Blume–Emery–Griffiths model on the honeycomb bilayer, with J₁, J₁′, K₁ and D

The infinite honeycomb bilayer consists of the integer points (x, y, z) with z = 0 or 1 and x − y not divisible by 3, with metric R² = x² + xy + y² + z². Each site has a spin S = 0 or ±1, and H = Σ J SᵢSⱼ + Σ K Sᵢ²Sⱼ² + Σ D Sᵢ², counting each pair once, with couplings labelled by symmetry class.

class | R² | example | pairs per site
1 | 1 | (1,0,0) to (0,1,0), Δz = 0 | 3/2
1′ | 1 | (1,0,0) to (1,0,1), Δz = ±1 | 1/2

Bound the ground-state energy per site, E₀, for (J₁, J₁′, K₁, D) = (2, −1, 1, 1), (4, 3, 1, 1) and (−6, −3, 4, 1).

With spatial averages Q = ⟨S²⟩, C = ⟨SᵢSⱼ⟩ and X = ⟨Sᵢ²Sⱼ²⟩, the energy per site is E = (3/2)J₁C₁ + (1/2)J₁′C₁′ + (3/2)K₁X₁ + DQ. An inequality that holds in every state of a small cluster can be averaged over all the cluster's symmetry images. That makes it a linear constraint on these moments in any configuration, periodic or not. Below, a, b, c, … are the values on a cluster's sites, in order, and brackets give the classes of their pairs. Each step adds a constraint that the last optimum violates, and minimizes E again. The steps were picked from a wider search, with the final certificate known.

For (2, −1, 1, 1), E = Q + 3C₁ − (1/2)C₁′ + (3/2)X₁. Term by term, E ≥ −7/2 at the moments (Q, C₁, C₁′, X₁) = (0, −1, 1, 0).
On the pair a (1,0,0), b (1,0,1) [in class 1′], the integer N = a−b has ⟨N⟩ = 0 and ⟨N²⟩ = 2Q − 2C₁′, so N(N−1) ≥ 0 gives L₁ = Q − C₁′ ≥ 0. It was −1 at the last optimum; now linear programming gives E ≥ −3 at (0, −1, 0, 0).
On (1,0,0), (0,1,0) [in class 1], ab + a²b² ≥ 0 in all 3² states, so L₂ = C₁ + X₁ ≥ 0. It was −1; now E ≥ −3/2 at (0, −1, 0, 1).
On the sites of L₂, a² + b² − 2a²b² ≥ 0 in all 3² states, so L₃ = Q − X₁ ≥ 0. It was −1; now E ≥ −1 at (1, −1, 1, 1).
The certificate is E + 1 = (1/2)L₁ + 2L₂ + (1/2)L₃ + (1 + C₁), in which no term is negative. From above, a search of periodic cells suggests S = −1 where x − y ≡ 2 mod 3; otherwise S = +1 (4-site cell). Per cell SᵢSⱼ sums to −6 over 6 and 2 over 2 pairs, which matches the optimum, so E₀ = −1.
Relative to the ordering energy (a uniformly random configuration’s energy minus this one’s), 4/3 + 1 = 7/3, the gap went 107%, 86%, 21%, 0, and dropping one constraint reopens it to 86% (L₂) or 21% (L₃). Dropping just L₁ costs nothing. For general couplings the multipliers are −J₁′/2 on L₁, (J₁′ + 3K₁ + 2D)/2 on L₂, (J₁′ + 2D)/2 on L₃ and (3J₁ − J₁′ − 3K₁ − 2D)/2 on (1 + C₁). Varying K₁ alone, the proof holds for −1/3 ≤ K₁ ≤ 5/3. Above 5/3 the structure is beaten by S = 0 everywhere, with moments (0, 0, 0, 0).

For (4, 3, 1, 1), E = Q + 6C₁ + (3/2)C₁′ + (3/2)X₁. With L₁ to L₃, E ≥ −5 at (1, −1, −1, 1).
The certificate is E + 5 = (5/2)L₂ + L₃ + (7/2)(1 + C₁) + (3/2)(1 + C₁′). Take S = −1 where x − y + z ≡ 2 mod 3; otherwise S = +1 (4-site cell). Per cell SᵢSⱼ sums to −6 over 6 and −2 over 2 pairs, which matches the optimum, so E₀ = −5.
Relative to the ordering energy, 4/3 + 5 = 19/3, dropping one constraint reopens the gap to 39% (L₂) or 16% (L₃). As Q = 1 + L₂ + L₃ − (1 + C₁), and Q ≤ 1 always, any configuration within ε of E₀ has 1 − (2/7)ε ≤ Q ≤ 1.

For (−6, −3, 4, 1), E = Q − 9C₁ − (3/2)C₁′ + 6X₁. With L₁ to L₃, E ≥ −19/2 at (1, 1, 1, 0).
On the sites of L₂, −ab + a²b² ≥ 0 in all 3² states, so L₄ = −C₁ + X₁ ≥ 0. It was −1; now E ≥ −7/2 at (1, 1, 1, 1).
The certificate is E + 7/2 = L₁ + 6L₄ + 3(1 − C₁) + (1/2)(1 − C₁′). Take S = −1 everywhere. Per cell SᵢSⱼ sums to 6 over 6 and 2 over 2 pairs, which matches the optimum, so E₀ = −7/2.
Relative to the ordering energy, 10/3 + 7/2 = 41/6, the gap went 88%, 0, and dropping one constraint reopens it to 88% (L₄). Dropping just L₁ costs nothing. For general couplings the multipliers are D on L₁, 3K₁/2 on L₄, (−3J₁ − 3K₁)/2 on (1 − C₁) and (−J₁′ − 2D)/2 on (1 − C₁′). Varying J₁′ alone, the proof holds for J₁′ ≤ −2.

The searches whose results were kept took under 0.01 s, with candidate clusters and inequalities already listed.